Counting the levels of the soft-core Coulomb potential

In the continuum in three dimensions, H = −½∇² + V(r) in atomic units, with V(r) = −1/√(r² + 100). For E = −0.01, −0.017 and −0.03, limit the number N(ℓ) of levels below E with angular momentum ℓ, and the total Σ(2ℓ + 1)N(ℓ).

Limits and their constants are rounded outwards to the digits shown (lower ones down, upper ones up), before being turned into whole counts. The tables' limits and the percentages come from the printed numbers.

In t = ln r, N(ℓ) counts the levels of −d²/dt² − q below −λ², where λ = ℓ + ½ and q = r²(E − V)/0.5. At E = −0.01, q = 2r²/√(100 + r²) − 0.02r², which peaks at r ≈ 51 and vanishes at 99.5. As q ≤ 48.08 ≤ 7.5², only ℓ ≤ 6 can count (Hardy). Each nodal interval needs its own share of ∫q₊^p dt, where q₊ = max(q, 0) (Bargmann for p = 1, otherwise Glaser–Martin–Grosse–Thirring):
∫q₊ dt ≈ 81.000, times 1/2, gives N ≤ 40.51/λ
∫q₊² dt ≈ 2760.0, times 3/16, gives N ≤ 517.5/λ³
∫q₊⁴ dt ≈ 4513100, times 945/8192, gives N ≤ 520700/λ⁷
∫√q₊ dt ≈ 16.665, times 2/π, gives N ≤ 10.61, as V is monotonic (Calogero–Cohn)
Solvable wells in t, with y ∝ r^b, give both limits. Morse's c + A(2y − y²) has ⌈(√A − √(λ² − c))/|b| − ½⌉ levels. A negative count means none. Interval arithmetic proves:
(a) Aimed at ℓ = 0, y = r/51 allows q ≥ −7.32 + 55(2y − y²), so N ≥ ⌈6.916 − √(λ² + 7.32)⌉.
(b) Aimed at ℓ = 0, y = r/51 allows q ≤ 49(2y − y²), so N ≤ ⌈6.500 − λ⌉.
The table has the three integral limits that depend on λ, which are to be rounded down, and the lettered ones, which are to be rounded up. Then come the range that all the limits prove, Calogero and Cohn's included, and the true N from a validated node count.
ℓ | p=1 | p=2 | p=4 | (a) | (b) | proved | N
0 | 81.1 | 4140 | 66700000 | 4.16 | 6.00 | 5–6 | 5
1 | 27.1 | 154 | 30500 | 3.82 | 5.00 | 4–5 | 4
2 | 16.3 | 33.2 | 854 | 3.23 | 4.00 | 4 | 4
3 | 11.6 | 12.1 | 80.94 | 2.49 | 3.00 | 3 | 3
4 | 9.01 | 5.68 | 13.94 | 1.66 | 2.00 | 2 | 2
5 | 7.37 | 3.12 | 3.43 | 0.78 | 1.00 | 1 | 1
6 | 6.24 | 1.89 | 1.07 | −0.13 | 0.00 | 0 | 0
The total, 87, is bracketed by 5 + 12 + 20 + 21 + 18 + 11 = 87 and 6 + 15 + 20 + 21 + 18 + 11 = 91. For ℓ ≤ 6, Bargmann alone allows 555, and all the integrals 251. Numerically, as λ rises from ½, N drops at λ ≈ 1.44, 2.90, 4.16, 5.31 and 6.40. These have Σλ ≈ 20.21 and Σλ³ ≈ 511.2, which are 50% and 99% of their Lieb–Thirring limits, 40.51 and 517.5.

At E = −0.017, q = 2r²/√(100 + r²) − 0.034r², which peaks at r ≈ 31 and vanishes at 58.0. As q ≤ 26.34 ≤ 5.5², only ℓ ≤ 4 can count. The integrals are about 40.524, 756.84, 373230 and 11.358, so N ≤ 20.27/λ, 142.0/λ³, 43060/λ⁷ and 7.24.
(a) Aimed at ℓ = 3, y = r/31 allows q ≥ −8.86 + 35(2y − y²), so N ≥ ⌈5.416 − √(λ² + 8.86)⌉.
(b) Aimed at ℓ = 0, y = (r/33)^(5/4) allows q ≥ −1.17 + 26(2y − y²), so N ≥ ⌈3.579 − 4√(λ² + 1.17)/5⌉.
(c) Aimed at ℓ = 0, y = r/31 allows q ≤ 27(2y − y²), so N ≤ ⌈4.697 − λ⌉.
ℓ | p=1 | p=2 | p=4 | (a) | (b) | (c) | proved | N
0 | 40.6 | 1140 | 5520000 | 2.39 | 2.62 | 4.20 | 3–5 | 3
1 | 13.6 | 42.1 | 2530 | 2.08 | 2.09 | 3.20 | 3–4 | 3
2 | 8.11 | 9.09 | 70.6 | 1.52 | 1.39 | 2.20 | 2–3 | 2
3 | 5.80 | 3.32 | 6.70 | 0.82 | 0.64 | 1.20 | 1–2 | 1
4 | 4.51 | 1.56 | 1.16 | 0.02 | −0.13 | 0.20 | 1 | 1
The total, 38, is bracketed by 3 + 9 + 10 + 7 + 9 = 38 and 5 + 12 + 15 + 14 + 9 = 55.

At E = −0.03, q = 2r²/√(100 + r²) − 0.06r², which peaks at r ≈ 18 and vanishes at 31.8. As q ≤ 12.03 ≤ 3.5², only ℓ ≤ 2 can count. The integrals are about 16.333, 137.78, 14115 and 6.9131, so N ≤ 8.167/λ, 25.84/λ³, 1629/λ⁷ and 4.41.
Pöschl and Teller's c + Ay/(1 + y)² has ⌈(√(A + b²/4) − 2√(λ² − c))/b − ½⌉ levels.
(a) Aimed at ℓ = 2, y = r/18 allows q ≥ −8.98 + 21(2y − y²), so N ≥ ⌈4.082 − √(λ² + 8.98)⌉.
(b) Aimed at ℓ = 0, y = (r/19)^(3/2) allows q ≥ −0.29 + 12(2y − y²), so N ≥ ⌈1.809 − 2√(λ² + 0.29)/3⌉.
(c) Aimed at ℓ = 2, y = (r/17)³ allows q ≤ 3.04 + 37.2y/(1 + y)², so N ≤ ⌈1.594 − 2√(λ² − 3.04)/3⌉ for λ² > 3.04.
(d) Aimed at ℓ = 0, y = (r/14)^(5/2) allows q ≤ 0.1 + 60y/(1 + y)², so N ≤ ⌈2.639 − 4√(λ² − 0.1)/5⌉.
ℓ | p=1 | p=2 | p=4 | (a) | (b) | (c) | (d) | proved | N
0 | 16.4 | 207 | 209000 | 1.04 | 1.31 | none | 2.33 | 2–3 | 2
1 | 5.45 | 7.66 | 95.4 | 0.73 | 0.74 | none | 1.47 | 1–2 | 1
2 | 3.27 | 1.66 | 2.67 | 0.17 | 0.10 | 0.40 | 0.66 | 1 | 1
The total, 10, is bracketed by 2 + 3 + 5 = 10 and 3 + 6 + 5 = 14.

Where the rounded working above lands on a short decimal, the bound is taken one unit further out, to allow for the digits not shown.